The equation of state of the Hubbard model on a chain with triangles, four-rings, pentagons and four sites per cell

Spin-½ electrons move on an infinite one-dimensional lattice with sites A, B, C and D in each cell. Each cell's bonds, with the far end's cell offset in brackets, are of five types:
  α: A–C
  β: B–C, C–D
  γ: B–D
  δ: A–C(1), C–A(1)
  ζ: B–D(1)
Coordination numbers are 3 for A, B and D, and 5 for C.

  H = −Σ_bonds t T_ij + Σ_sites U d_i,

with T_ij = Σ_σ (c†_iσ c_jσ + h.c.), n_i = n_i↑ + n_i↓ and d_i = n_i↑ n_i↓. Here t = 1 and U = 8. Let e(n) be the ground-state energy per site at n electrons per site. What do bounds on it prove about the chemical potential, the charge gap at n = 3/2 and phase separation?

Bounds are rounded outwards (lower ones down, upper ones up), and the lines' intercepts down. Percentages come from the printed numbers.

Lower bounds come from Anderson's argument. In a symmetry-averaged state equivalent terms have equal means, so one cell of H − μ Σ n_i has the same mean as any cluster operator h with the same total coefficient for each type of term. That mean is at least the lowest level of h over all particle numbers, or the sum of these if several clusters share h. The equivalent sites are B ~ D. The coefficients are optimized on the sites B0 C0 D0 D1 (I) and C0 A1 C1 C2 (II), and then on A0 B0 C0 D0 A1 B1 C1 D1, there with T_ij and S_i·S_j allowed on further pairs (S_i the spin at i), in 6 s a point. Sites are named by position, so B1 is site B of cell 1. Upper bounds are from matrix-product states of bond dimension up to 56. The gap between the two is given relative to the energy that the upper bound gains over uncorrelated sites, filled at random so as to minimize just the on-site terms.

At n = 3/2, with sites numbered from 1 as listed, the coefficients on four sites, at μ = 8.68, round to
  h on I = −1.2 T_12 − 0.8 T_23 − T_13 − T_14 + 10.05 d_1 + 5.95 d_4 − 10.8 n_1 − 0.66 n_3 − 5.9 n_4 − 0.96 n_2.
  h on II = −T_23 − 2(T_12 + T_24)/2 + 8 d_2 + 5.33(d_1 + d_4)/2 + 2.67 d_3 − 8.68 n_2 − 5.15(n_1 + n_4)/2 − 2.57 n_3.
With 0, 1, 2, … electrons the lowest levels are about 0.00, −11.24, −17.56, −20.62, −21.744, −21.747, −21.744, −21.739, −20.64 on I; 0.00, −9.14, −13.40, −15.81, −18.17, −18.89, −19.070, −18.28, −16.80 on II. The proved minima give e ≥ [−21.7475 − 19.0702 + 8.68 × 6]/4 ≥ 2.815. A separate certificate, not shown, has less rounded coefficients, and its own minima over all particle numbers give 2.817.

The table's other lower bounds, including all those on 8 sites, come from separate certificates that are not shown. Unless stated otherwise, what follows uses the better lower bound in each row. Each certificate holds at every density, as a line of slope μ below e(n).
n | lower bound, 4 sites | lower bound, 8 sites | upper bound | uncorrelated sites | gap | the better bound's line
1/4 | −0.881 | −0.847 | −0.725 | 0 | 17% | −0.291 − 2.224n
1/2 | −1.465 | −1.126 | −0.983 | 0 | 15% | −0.785 − 0.682n
3/4 | −1.354 | −1.125 | −0.956 | 0 | 18% | −1.492 + 0.489n
1 | −0.765 | −0.680 | −0.437 | 0 | 56% | −4.625 + 3.945n
5/4 | 0.768 | 0.890 | 1.123 | 2.000 | 27% | −8.174 + 7.251n
3/2 | 2.817 | 2.905 | 3.106 | 4.000 | 22% | −9.934 + 8.559n
7/4 | 5.268 | 5.307 | 5.404 | 6.000 | 16% | −12.592 + 10.228n
Exactly, e(0) = 0 and e(2) = 8.

Since e is convex, its slopes on either side of n lie between those of any chords to a lower and a higher density. The best chords give:
  n = 1/4: μ ≥ (−0.847 − 0)/0.25 ≥ −3.39 and μ ≤ (−0.983 + 0.847)/0.25 ≤ −0.54
  n = 1/2: μ ≥ (−1.126 + 0.725)/0.25 ≥ −1.61 and μ ≤ (−0.956 + 1.126)/0.25 ≤ 0.68
  n = 3/4: μ ≥ (−1.125 + 0.983)/0.25 ≥ −0.57 and μ ≤ (−0.437 + 1.125)/0.25 ≤ 2.76
  n = 1: μ ≥ (−0.680 + 0.956)/0.25 ≥ 1.10 and μ ≤ (1.123 + 0.680)/0.25 ≤ 7.22
  n = 5/4: μ ≥ (0.890 + 0.437)/0.25 ≥ 5.30 and μ ≤ (3.106 − 0.890)/0.25 ≤ 8.87
  n = 3/2: μ ≥ (2.905 − 1.123)/0.25 ≥ 7.12 and μ ≤ (5.404 − 2.905)/0.25 ≤ 10.00
  n = 7/4: μ ≥ (5.307 − 3.106)/0.25 ≥ 8.80 and μ ≤ (8 − 5.307)/0.25 ≤ 10.78
The charge gap at n = 3/2, the jump of the slope, is at most 10.00 − 7.12 = 2.88. Chords cannot show that it is positive.

If two densities coexist, e is linear between them. That rules out these pairs, and any that enclose them:
  0 and 1/2: mixed with weights 1/2 and 1/2, they have energy at least −0.563, but e(1/4) ≤ −0.725;
  1/2 and 1: mixed with weights 1/2 and 1/2, they have energy at least −0.903, but e(3/4) ≤ −0.956;
  3/4 and 5/4: mixed with weights 1/2 and 1/2, they have energy at least −0.118, but e(1) ≤ −0.437;
  1 and 7/4: mixed with weights 1/3 and 2/3, they have energy at least 3.311, but e(3/2) ≤ 3.106;
  3/2 and 2: mixed with weights 1/2 and 1/2, they have energy at least 5.452, but e(7/4) ≤ 5.404.

At a given μ the density minimizes e − μn. A line a + sn and a trial value Φ of e − μn then require a + (s − μ)n ≤ Φ.
  At μ = 0.5 the state with n = 3/4 reaches −1.331, so n ≥ (−1.331 + 0.785)/(−0.682 − 0.5) ≥ 0.46 and n ≤ (−1.331 + 4.625)/(3.945 − 0.5) ≤ 0.96.
  At μ = 3 the state with n = 1 reaches −3.437, so n ≥ (−3.437 + 1.492)/(0.489 − 3) ≥ 0.77 and n ≤ (−3.437 + 8.174)/(7.251 − 3) ≤ 1.12.
  At μ = 5 the state with n = 1 reaches −5.437, so n ≥ (−5.437 + 1.492)/(0.489 − 5) ≥ 0.87 and n ≤ (−5.437 + 8.174)/(7.251 − 5) ≤ 1.22.
  At μ = 7.5 the state with n = 5/4 reaches −8.252, so n ≥ (−8.252 + 4.625)/(3.945 − 7.5) ≥ 1.02 and n ≤ (−8.252 + 9.934)/(8.559 − 7.5) ≤ 1.59.